Bounds on the lowest ²A₂″ and ⁴E″ levels of three electrons on six charges 5/4 (centred trigonal bipyramid, R = 1.5 bohr)

Three electrons move in the continuum around fixed point charges: X(2) and X(3) are the poles of a trigonal bipyramid and X(4), X(5) and X(6) its equator, all at a distance R from X(1) at its centre, where R = 1.5. In atomic units Ĥ = h₁ + h₂ + h₃ + 1/r₁₂ + 1/r₁₃ + 1/r₂₃, with h = −∇²/2 − (5/4)/r_X(1) − (5/4)/r_X(2) − (5/4)/r_X(3) − (5/4)/r_X(4) − (5/4)/r_X(5) − (5/4)/r_X(6). Energies omit the Coulomb energy among the centres, 5·(25/16)/1.5 + 6·(25/16)/2.1213 + 3·(25/16)/2.5981 + (25/16)/3 ≈ 11.953. The point group is D3h, with X(1) at (0, 0, 0), X(2) at (0, 0, 1.50) and X(4) at (1.50, 0, 0) and the others placed by symmetry. In each of the sectors ²A₂″ (transforming like z) and ⁴E″ (transforming like xz), the levels are E₀ ≤ E₁ ≤ …, with each multiplet counted once. Enclose E₀.

Bounds are rounded outwards (lower ones and ρ down, upper ones up). Percentage gaps come from the printed numbers.

The simplest bound unites the centres. With the hydrogen-like g_A = −∇²/2 − 7.5/r_A, h = (1/6)g_X(1) + (1/6)g_X(2) + (1/6)g_X(3) + (1/6)g_X(4) + (1/6)g_X(5) + (1/6)g_X(6), so dropping the repulsion and filling each g's shells gives at least −63.28125 for doublets (1s² 2s) and −42.1875 for quartets (1s 2s 2p). The states of h below −1.37 are counted by the eigenvalues above 1 of its Birman–Schwinger kernel. Expanding that in 1224 Sturmians, with a bound on the rest, shows that eigenvalue number 27 is at most 0.957, so there are only 26: 6×a₁′ + 3×a₂″ + 5×e′ + 3×e″ + a₂′. Gaussian orbitals |i⟩ approximate those, and a₂″ + e′ + e″ more allow for correlation. Bounds on their residuals prove h ≥ Σ eᵢ|i⟩⟨i| − 1.37(1 − P), where P projects on all 31. These are the main ones used below, with their radius about the centre of charge, their mean inverse distance from each kind of centre (which shows where they sit) and their e:

orbital | √⟨r²⟩ | ⟨1/r_X(1)⟩ | ⟨1/r_X(2)⟩ | ⟨1/r_X(4)⟩ | e
1a₁′ | 1.07 | 1.44 | 0.68 | 0.67 | −4.870
1a₂″ | 1.58 | 0.75 | 0.93 | 0.51 | −3.730
1e′ | 1.60 | 0.75 | 0.51 | 0.77 | −3.625
2a₁′ | 1.82 | 0.69 | 0.94 | 0.52 | −3.063
2e′ | 2.0 | 0.59 | 0.46 | 0.58 | −2.491
1e″ | 2.1 | 0.55 | 0.52 | 0.48 | −2.381
2a₂″ | 2.8 | 0.51 | 0.48 | 0.38 | −1.999
3e′ | 2.9 | 0.49 | 0.37 | 0.42 | −1.953
3a₂″ | 2.4 | 0.48 | 0.59 | 0.44 | −1.876

Without repulsion a configuration has its bare energy, the sum of its e. Bazley's projection restores part of the repulsion: by Cauchy–Schwarz, 1/r₁₂ is at least the operator that is (Q r₁₂ Q)⁻¹ on a set Q of orbital pairs and 0 elsewhere. One use of it is to split Ĥ into pairs, as half the sum of hᵢ + hⱼ + 2/rᵢⱼ. Each term is then above −7.552 (³A₂″) as a triplet and −8.210 (¹A₁′) as a singlet. That gives (3/4)(−7.552 − 8.210) ≥ −11.822 for doublets, which have on average 3/2 pairs of each kind, and (3/2)(−7.552) ≥ −11.328 for quartets, whose three pairs are all triplets. With the three projected repulsions kept together, a state with an electron outside P is only known to lie above the other two electrons' bound plus that electron's −1.37. That is a ceiling on the bounds, at −8.931 − 1.37 = −10.301 for doublets and −8.063 − 1.37 = −9.433 for quartets. With all pairs in Q, the sectors with the lowest bounds are:

sector | lowest configuration | bare | configurations | E₀ ≥
²A₂″ | (1a₁′)² 1a₂″ | −4.870 − 4.870 − 3.730 = −13.470 | 876 | −11.531
²E′ | (1a₁′)² 1e′ | −4.870 − 4.870 − 3.625 = −13.365 | 1674 | −11.439
²A₁′ | (1a₁′)² 2a₁′ | −4.870 − 4.870 − 3.063 = −12.803 | 894 | −10.968
²E″ | 1a₁′ 1a₂″ 1e′ | −4.870 − 3.730 − 3.625 = −12.225 | 1636 | −10.589
²A₂′ | 1a₁′ (1e′)² | −4.870 − 3.625 − 3.625 = −12.120 | 774 | −10.379
⁴E″ | 1a₁′ 1a₂″ 1e′ | −4.870 − 3.730 − 3.625 = −12.225 | 756 | −10.669
⁴A₂′ | 1a₁′ (1e′)² | −4.870 − 3.625 − 3.625 = −12.120 | 380 | −10.599
⁴A₂″ | 1a₁′ 1a₂″ 2a₁′ | −4.870 − 3.730 − 3.063 = −11.663 | 380 | −10.204
⁴E′ | 1a₁′ 1e′ 2a₁′ | −4.870 − 3.625 − 3.063 = −11.558 | 739 | −10.063
⁴A₁′ | 1a₁′ 1e′ 2e′ | −4.870 − 3.625 − 2.491 = −10.986 | 365 | −9.593

The next bare energies in ²A₂″ are (1a₁′)² 2a₂″ at −11.739, 1a₁′ 1a₂″ 2a₁′ at −11.663 and (1a₁′)² 3a₂″ at −11.616. The next bare energies in ⁴E″ are 1a₁′ 1a₂″ 2e′ at −11.091, 1a₁′ 1e′ 1e″ at −10.876 and 1a₁′ 1a₂″ 3e′ at −10.553. With Q limited to pairs of the lowest orbitals (46 s in all), the ceiling and the first two levels' bounds are:

orbitals | ²A₂″ ceiling | E₀ ≥ | E₁ ≥ | ⁴E″ ceiling | E₀ ≥ | E₁ ≥
2 | −10.379 | −11.666 | −11.166 | −9.866 | −11.728 | −10.878
4 | −10.362 | −11.649 | −11.166 | −9.472 | −10.758 | −10.594
5 | −10.355 | −11.622 | −11.041 | −9.460 | −10.747 | −10.582
8 | −10.321 | −11.593 | −10.951 | −9.452 | −10.727 | −10.355
13 | −10.314 | −11.559 | −10.821 | −9.439 | −10.687 | −9.838
18 | −10.310 | −11.552 | ceiling | −9.438 | −10.684 | −9.677
26 | −10.308 | −11.547 | ceiling | −9.437 | −10.679 | −9.660
27 | −10.305 | −11.540 | ceiling | −9.434 | −10.676 | −9.657
31 | −10.301 | −11.531 | ceiling | −9.433 | −10.669 | −9.651

For a normalized ψ of K symmetrized correlated Gaussians, λ = ⟨Ĥ⟩ is an upper bound and r = (Ĥ − λ)ψ is the residual. If λ < ρ ≤ E₁, then (Ĥ − E₀)(Ĥ − ρ) ≥ 0, which gives Temple's E₀ ≥ λ − ‖r‖²/(ρ − λ). Even with half its kinetic energy, h is certified to stay above −5.9. So with T the electrons' kinetic energy and any s > 0, Ĥ + c ≥ (T + s)/2 for c = 17.7 + s/2. Dividing the product by Ĥ + c discounts the residual's short wavelengths, and gives the weighted bound E₀ ≥ λ − μ(ρ + c)/(ρ − λ) for a certified μ ≥ 2⟨r|(T + s)⁻¹|r⟩. Both norms are rounded up far enough to cover the rounding of λ.

²A₂″ has ρ = −10.301, s = 2 and c = 18.7:

K | λ | ‖r‖² | μ | Temple's bound | weighted bound | seconds
1 | −11.127 | 3.71 | 0.486 | −15.62 | −16.069 | 0.3
2 | −11.230 | 3.52 | 0.361 | −15.02 | −14.494 | 0.7
4 | −11.364 | 3.01 | 0.169 | −14.20 | −12.700 | 1.9
8 | −11.425 | 1.95 | 0.0596 | −13.16 | −11.871 | 5.5
16 | −11.445 | 1.36 | 0.0268 | −12.64 | −11.642 | 16
32 | −11.4540 | 0.888 | 0.0101 | −12.225 | −11.5276 | 61
64 | −11.4572 | 0.533 | 0.00330 | −11.919 | −11.4812 | 210

In the last row ρ − λ = 1.1562, so the weighted bound subtracts 0.00330·8.399/1.1562 ≤ 0.0240.

⁴E″ has ρ = −9.651, s = 5 and c = 20.2:

K | λ | ‖r‖² | μ | Temple's bound | weighted bound | seconds
1 | −10.308 | 3.41 | 0.332 | −15.50 | −15.639 | 0.3
2 | −10.422 | 3.28 | 0.252 | −14.68 | −13.870 | 0.7
4 | −10.552 | 2.80 | 0.117 | −13.66 | −11.922 | 1.6
8 | −10.599 | 1.88 | 0.0487 | −12.59 | −11.141 | 4.4
16 | −10.621 | 1.25 | 0.0214 | −11.91 | −10.854 | 15
32 | −10.6311 | 0.787 | 0.00700 | −11.435 | −10.7065 | 60
64 | −10.6338 | 0.473 | 0.00252 | −11.116 | −10.6609 | 210

In the last row ρ − λ = 0.9828, so the weighted bound subtracts 0.00252·10.549/0.9828 ≤ 0.0271.

Here are the lower bounds together. In brackets is each one's gap to the best upper bound, relative to the ionization energy (the ion's ground energy, from a separate trial function, less this level's upper bound: −8.884 + 11.457 = 2.573 for ²A₂″) and the mean electron repulsion (1.508 for ⁴E″).

method | ²A₂″ | ⁴E″
united centres | −63.282 (2014%) | −42.188 (2092%)
bare | −13.470 (78%) | −12.225 (106%)
pairs | −11.822 (14%) | −11.328 (46%)
Bazley, 31 orbitals | −11.531 (2.9%) | −10.669 (2.3%)
Temple | −11.919 (18%) | −11.116 (32%)
weighted | −11.4812 (0.93%) | −10.6609 (1.8%)
E₀ ∈ | [−11.4812, −11.4572] | [−10.6609, −10.6338]

⁴E″ − ²A₂″ is in [0.7963, 0.8474], and the first row whose bound on ⁴E″ proves that order is "pairs". Adding at least 11.952 for the centres puts ²A₂″ above 0.470, at least 2.813 above separated centres with one 1s electron on a charge 5/4, one 1s electron on another charge 5/4 and one 1s electron on another charge 5/4 (−25/32 − 25/32 − 25/32 = −2.34375). Adding at least 11.952 for the centres puts ⁴E″ above 1.291, at least 3.634 above separated centres with one 1s electron on a charge 5/4, one 1s electron on another charge 5/4 and one 1s electron on another charge 5/4. The lowest doublet is ²A₂″, as the same methods give ²E′ ≥ −11.439, ²A₁′ ≥ −10.968, ²E″ ≥ −10.589 and at least −10.379 in every other sector. The lowest quartet is ⁴E″, as the same methods give ⁴A₂′ ≥ −10.599, ⁴A₂″ ≥ −10.204, ⁴E′ ≥ −10.063 and at least −9.593 in every other sector. The last trial functions have these means, which are not bounds (Σ runs over the electrons or their pairs, and equivalent centres are averaged):

state | kinetic energy | r₁₂ | Σ1/rᵢⱼ | Σ1/r_X(1) | Σ1/r_X(2) | Σ1/r_X(4)
²A₂″ | 3.127 | 2.00 | 1.830 | 3.155 | 2.257 | 1.821
⁴E″ | 3.634 | 2.24 | 1.508 | 2.684 | 2.095 | 1.915